When does the hard sphere with a van der Waals tail first bind in the s wave? Pointwise and averaged bounds

Take H = −∇² − g v(r) (ħ = 1, mass ½) in the continuum in three dimensions, with v(r) = 1/r⁶ outside a hard core at r = 1, where the wavefunction vanishes. Bound states with ℓ = 0 appear at g = g₁, g₂, …. Write the radial function at zero energy as f/r, and bound g₁ by iterating from f₀ = 1 − 1/r². Compare the start 1 − 1/r⁴, and the case of ℓ = 1.

Bounds are rounded outwards (lower ones down, upper ones up), and Temple's parameter ρ is rounded down. Errors and gaps come from the printed numbers.

Let h = Gf be the bounded solution of −h″ = v f with h(1) = 0. G has a positive kernel and eigenvalues 1/gⱼ, so g₁ lies between the extremes of f/Gf for any positive f (Collatz–Wielandt). Put fₙ₊₁ = Gfₙ.

v f₀ = 1/r⁶ − 1/r⁸
f₁ = 11/420 − 1/(20r⁴) + 1/(42r⁶)
f₀/f₁ has an interior minimum just above 29.94 at r ≈ 1.3, and has its maximum 1/(11/420) = 420/11 ≈ 38.182 at r = ∞.
v f₁ = 11/(420r⁶) − 1/(20r¹⁰) + 1/(42r¹²)
f₂ = 461/554400 − 11/(8400r⁴) + 1/(1440r⁸) − 1/(4620r¹⁰)
f₁/f₂ has an interior minimum just above 30.77 at r ≈ 1.3, and has its maximum (11/420)/(461/554400) = 14520/461 ≈ 31.497 at r = ∞.
v f₂ = 461/(554400r⁶) − 11/(8400r¹⁰) + 1/(1440r¹⁴) − 1/(4620r¹⁶)
f₃ = 9017/336336000 − 461/(11088000r⁴) + 11/(604800r⁸) − 1/(224640r¹²) + 1/(970200r¹⁴)
f₂/f₃ has an interior minimum just above 30.89 at r ≈ 1.09, and has its maximum (461/554400)/(9017/336336000) = 839020/27051 ≈ 31.016 at r = ∞.

G is symmetric, so aᵢ₊ⱼ = ∫₁^∞ v fᵢ fⱼ dr depends only on i + j, and each aₖ/aₖ₊₁ is a Rayleigh quotient above g₁.
a₀ = 1/5 − 2/7 + 1/9 = 8/315 ≈ 0.02539683
a₁ = 11/2100 − 11/2940 − 1/180 + 31/4620 − 1/546 = 1292/1576575 ≈ 0.0008194980, a₀/a₁ = 10010/323 ≈ 30.99071
a₂ = 461/2772000 − 461/3880800 − 11/75600 + 1/8400 + 1/18720 − 101/1663200 + 1/78540 = 968/36547875 ≈ 0.00002648581, a₁/a₂ = 82365/2662 ≈ 30.94102
a₃ ≈ 8.5618702×10⁻⁷, a₂/a₃ = 9736265/314737 ≈ 30.93461
a₄ ≈ 2.7678235×10⁻⁸, a₃/a₄ ≈ 30.93358

Temple's inequality needs a number ρ ≤ g₂. Here Tr G = ∫₁^∞ r v (1 − 1/r) dr = 1/20 = 0.05, so g₁ ≤ a₁/a₂ ≤ 30.95 gives g₂ ≥ 1/(1/20 − 1/30.95) ≥ 56.5. With ρ = 56.5, g₁ ≥ (ρaₖ₊₁ − aₖ)/(ρaₖ₊₂ − aₖ₊₁) if the numerator is positive, and k = 0 gives about 0.0209048/0.000676950. The row for fₙ gives the extremes of fₙ₋₁/fₙ, and then Temple's lower and Rayleigh's upper bound from the unrounded moments up to a₂ₙ, each pair with its relative gap.

iterate | least ratio | greatest | gap/g₁ | Temple | Rayleigh | gap/g₁
f₁ | 29.94 | 38.2 | 27% | 30.880 | 30.9411 | 0.20%
f₂ | 30.77 | 31.50 | 2.4% | 30.93234 | 30.93359 | 0.0040%
f₃ | 30.890 | 31.017 | 0.41% | 30.933310 | 30.933357 | 0.00015%

A validated node count gives 30.9333461 < g₁ < 30.9333462, and g₂ ≈ 139.5. Measured from the middle of that interval, the last step divided the least ratio's error by 3.8 and Rayleigh's by 22. Knowing g₂ ≥ 139 would raise Temple's bound at f₂ to 30.933292, and cut its error from 0.0033% to 0.00018%.

Starting instead from f₀ = 1 − 1/r⁴:
v f₀ = 1/r⁶ − 1/r¹⁰
f₁ = 13/360 − 1/(20r⁴) + 1/(72r⁸)
f₀/f₁ has its minimum 1/(13/360) = 360/13 ≈ 27.692 at r = ∞, and has its maximum, from the slopes, 4/(4/45) = 45 at r = 1. Indeed f₀ − (360/13)f₁ = 5z⁴(1 − z⁴)/13 ≥ 0, with z = 1/r.
v f₁ = 13/(360r⁶) − 1/(20r¹⁰) + 1/(72r¹⁴)
f₂ = 337/280800 − 13/(7200r⁴) + 1/(1440r⁸) − 1/(11232r¹²)
f₁/f₂ has its minimum (13/360)/(337/280800) = 10140/337 ≈ 30.089 at r = ∞, and has its maximum, from the slopes, (4/45)/(8/2925) = 65/2 = 32.5 at r = 1. Indeed f₁ − (10140/337)f₂ = 5z⁴(1 − z⁴)(21 − 13z⁴)/24264 ≥ 0, with z = 1/r.
a₀ = 1/5 − 2/9 + 1/13 = 32/585 ≈ 0.05470085
a₁ = 13/1800 − 31/3240 + 23/4680 − 1/1224 = 784/447525 ≈ 0.001751857, a₀/a₁ = 1530/49 ≈ 31.22449
a₂ = 337/1404000 − 211/631800 + 1/5200 − 11/238680 + 1/235872 = 2656/46990125 ≈ 0.00005652251, a₁/a₂ = 5145/166 ≈ 30.99398
So a₁/a₂ gives g₁ ≤ 30.994, an error of 0.20% instead of 0.025%, and f₁/f₂ lies between 30.08 and 32.5, a gap of 7.8% instead of 2.4%.

For ℓ = 1, the radial function is f/r², −h″ + 2h′/r = v f with h(1) = 0, and aᵢ₊ⱼ = ∫₁^∞ v fᵢ fⱼ dr/r². From f₀ = 1 − 1/r²:
v f₀ = 1/r⁶ − 1/r⁸
f₁ = 13/756 − 1/(28r⁴) + 1/(54r⁶)
f₀/f₁ has an interior minimum just above 47.1 at r ≈ 1.5, and has its maximum, from the slopes, 2/(2/63) = 63 at r = 1.
v f₁ = 13/(756r⁶) − 1/(28r¹⁰) + 1/(54r¹²)
f₂ = 3539/10090080 − 13/(21168r⁴) + 1/(2464r⁸) − 1/(7020r¹⁰)
f₁/f₂ has an interior minimum just above 48.45 at r ≈ 1.6, and has its maximum, from the slopes, (2/63)/(40/63063) = 1001/20 = 50.05 at r = 1.
a₀ = 1/7 − 2/9 + 1/11 = 8/693 ≈ 0.01154401
a₁ = 13/5292 − 13/6804 − 1/308 + 41/9828 − 1/810 = 2012/8513505 ≈ 0.0002363304, a₀/a₁ = 24570/503 ≈ 48.84692
a₂ = 2392/493564995 ≈ 4.846373×10⁻⁶, a₁/a₂ = 1137283/23322 ≈ 48.76439
a₃ ≈ 9.9409553×10⁻⁸, a₂/a₃ = 89490401/1835641 ≈ 48.75158
a₄ ≈ 2.0392027×10⁻⁹, a₃/a₄ ≈ 48.74923
Tr G = 1/28 ≈ 0.035714 and g₁ ≤ a₁/a₂ ≤ 48.77 allow ρ = 65.7. Temple's quotient at f₂ is about (1.684835×10⁻⁶)/(3.456607×10⁻⁸), so the moments give 48.7424 ≤ g₁ ≤ 48.74923, while f₁/f₂ lies between 48.45 and 50.1. These gaps are 0.014% and 3.4% of the node count's g₁ ≈ 48.749.